Free energy of the four-level solid-on-solid model on the hexagonal diamond lattice

The infinite hexagonal diamond lattice has sites A, B, C and D in each cell (x,y,z). The bonds are A–B, A–B(−1,0,0), A–B(0,−1,0), A–D(0,0,−1), B–C, C–D, C–D(1,0,0), C–D(0,1,0) and their translates, where a bare letter means cell 0. Each site has a height h = 0 to 3, with steps gᵢⱼ = |hᵢ − hⱼ|, and eᵢ is 1 at either wall (h = 0 or 3) and 0 between them. The Boltzmann weight has a factor (5/6)^gᵢⱼ for each bond and (3/2)^eᵢ for each site. Z sums these weights on a box of N sites with free boundaries. Bound p = lim (ln Z)/N, which is −βf per site.

Bounds are rounded outwards (lower ones down, upper ones up), and the gaps between them come from the printed numbers.

Take the uniform product state. By Gibbs–Bogoliubov, p is at least any state's entropy plus its mean log weight, here ln 4 + (5/2) ln(5/6) + (1/2) ln(3/2), so p ≥ 1.1332.

Order the sites by z, then y, then x, then letter, and write the weight as a product of one factor W per site, which depends on that site and on a few earlier ones, its shield. Summing over the last site turns its W into a number R(shield), and so on backwards, so each site multiplies Z by between min R and max R. Moving a positive factor from some sites in one W to their translates in another leaves p unchanged, and can make R more even. Each site is numbered 0, and its shield 1, 2, … is the first k of its list, but always includes those before the semicolon, with which it interacts.
A: B(−1,0,0), B(0,−1,0), D(0,0,−1); D(0,1,−1), B(1,−1,0), D(1,0,−1)
B: A; D(0,1,−1), B(1,−1,0), D(1,0,−1), C(−1,0,0), C(1,−1,0)
C: B; C(−1,0,0), C(1,−1,0), C(0,−1,0), C(2,−1,0), D(1,1,−1)
D: C, C(−1,0,0), C(0,−1,0); D(−1,0,0), D(1,−1,0), D(0,−1,0)
Shield states are listed up to reflecting the heights.

With nothing moved, only the sites that interact with site 0 matter.
A: W = (5/6)^(g₀₁ + g₀₂ + g₀₃) · (3/2)^e₀. The 32 sums run from R(003) = 0.8681 + 0.4823 + 0.4019 + 0.5023 ≈ 2.255 to R(111) = 0.868 + 1 + 0.579 + 0.502 = 2.949.
B: W = (5/6)^g₀₁ · (3/2)^e₀, so R(0) = 3/2 + 5/6 + 25/36 + 125/144 = 187/48, R(1) = 5/4 + 1 + 5/6 + 25/24 = 33/8.
C: W = (5/6)^g₀₁ · (3/2)^e₀, so R(0) = 3/2 + 5/6 + 25/36 + 125/144 = 187/48, R(1) = 5/4 + 1 + 5/6 + 25/24 = 33/8.
D: W = (5/6)^(g₀₁ + g₀₂ + g₀₃) · (3/2)^e₀. The 32 sums run from R(003) = 0.8681 + 0.4823 + 0.4019 + 0.5023 ≈ 2.255 to R(111) = 0.868 + 1 + 0.579 + 0.502 = 2.949.
Hence, rounding outwards, 2.254 × 187/48 × 187/48 × 2.254 ≤ e^(4p) ≤ 2.950 × 33/8 × 33/8 × 2.950, and 1.086 ≤ p ≤ 1.250.

At k = 1, move factors from 1 of A to 0 of B; 3 of A to 0 of D; 1 of B to 0 of A; 1 of C to 0 of B; 1 of D to 0 of C and 2 of D to 0 of C.
A: W = (5/6)^(g₀₁ + g₀₂ + g₀₃) · (3/2)^e₀ · (17/16)^e₁ · (18/17)^e₃ · (13/14)^e₀. The 32 sums run from R(003) = 0.9068 + 0.5425 + 0.4521 + 0.5248 ≈ 2.426 to R(010) = 1.3058 + 0.7813 + 0.4521 + 0.3644 ≈ 2.904.
B: W = (5/6)^g₀₁ · (3/2)^e₀ · (16/17)^e₀ · (14/13)^(−e₀ + e₁), so R(0) = 1.412 + 0.897 + 0.748 + 0.817 = 3.874, R(1) = 1.0924 + 1 + 0.8333 + 0.9104 ≈ 3.836.
C: W = (5/6)^g₀₁ · (3/2)^e₀ · (14/13)^e₁ · (16/17)^(2e₀), so R(0) = 1.431 + 0.897 + 0.748 + 0.828 = 3.904, R(1) = 1.107 + 1 + 0.833 + 0.923 = 3.863.
D: W = (5/6)^(g₀₁ + g₀₂ + g₀₃) · (3/2)^e₀ · (17/18)^e₀ · (17/16)^(e₁ + e₂). The 32 sums run from R(013) = 0.726 + 0.615 + 0.512 + 0.605 = 2.458 to R(001) = 1.3327 + 0.7840 + 0.4537 + 0.3719 ≈ 2.942.
Hence, rounding outwards, 2.426 × 3.836 × 3.863 × 2.458 ≤ e^(4p) ≤ 2.904 × 3.875 × 3.905 × 2.943, and 1.120 ≤ p ≤ 1.216.

Next, arbitrary moved factors are optimized for each side separately, the lower one by a local search. The upper bound is then the Markov entropy decomposition, which replaces the entropy per site by that of a site given its shield. Gaps are relative to Δ = p − 1.1332, the gain over uniformly random states, which is 0.0297 at the midpoint of the best bounds.
k | shield states | p ≥ | p ≤ | gap/Δ | time
1 | 68 | 1.143 | 1.209 | 222% | 0.1 s
2 | 80 | 1.145 | 1.185 | 135% | 0.1 s
3 | 128 | 1.147 | 1.183 | 121% | 0.1 s
4 | 512 | 1.1588 | 1.1674 | 29% | 0.2 s
5 | 2,048 | 1.1596 | 1.1663 | 23% | 0.8 s
6 | 8,192 | 1.1608 | 1.1650 | 14% | 6 s

The Bethe approximation, 1.1626, is not excluded by the bounds. At k = 4, the upper bound is 1.250 with nothing moved, 1.2082 with one-site factors, 1.1677 with pairs and 1.1674 with triples, as with all factors.

The local distribution that attains the k = 6 upper bound has, uncertified, ⟨gᵢⱼ⟩ = 1.096 and ⟨eᵢ⟩ = 0.537, against 1.250 and 0.500 in the product state. With the weight (3/2)^(eᵢ) changed to w^(eᵢ), the bounds on p are these.
w | product state ≥ | k = 4 ≥ | k = 4 ≤
8/7 | 1.005 | 1.0265 | 1.0325
5/4 | 1.044 | 1.0675 | 1.0744
4/3 | 1.075 | 1.0987 | 1.1061
3/2 | 1.133 | 1.1588 | 1.1674
5/3 | 1.188 | 1.2163 | 1.2260
2 | 1.293 | 1.323 | 1.336
3 | 1.558 | 1.595 | 1.613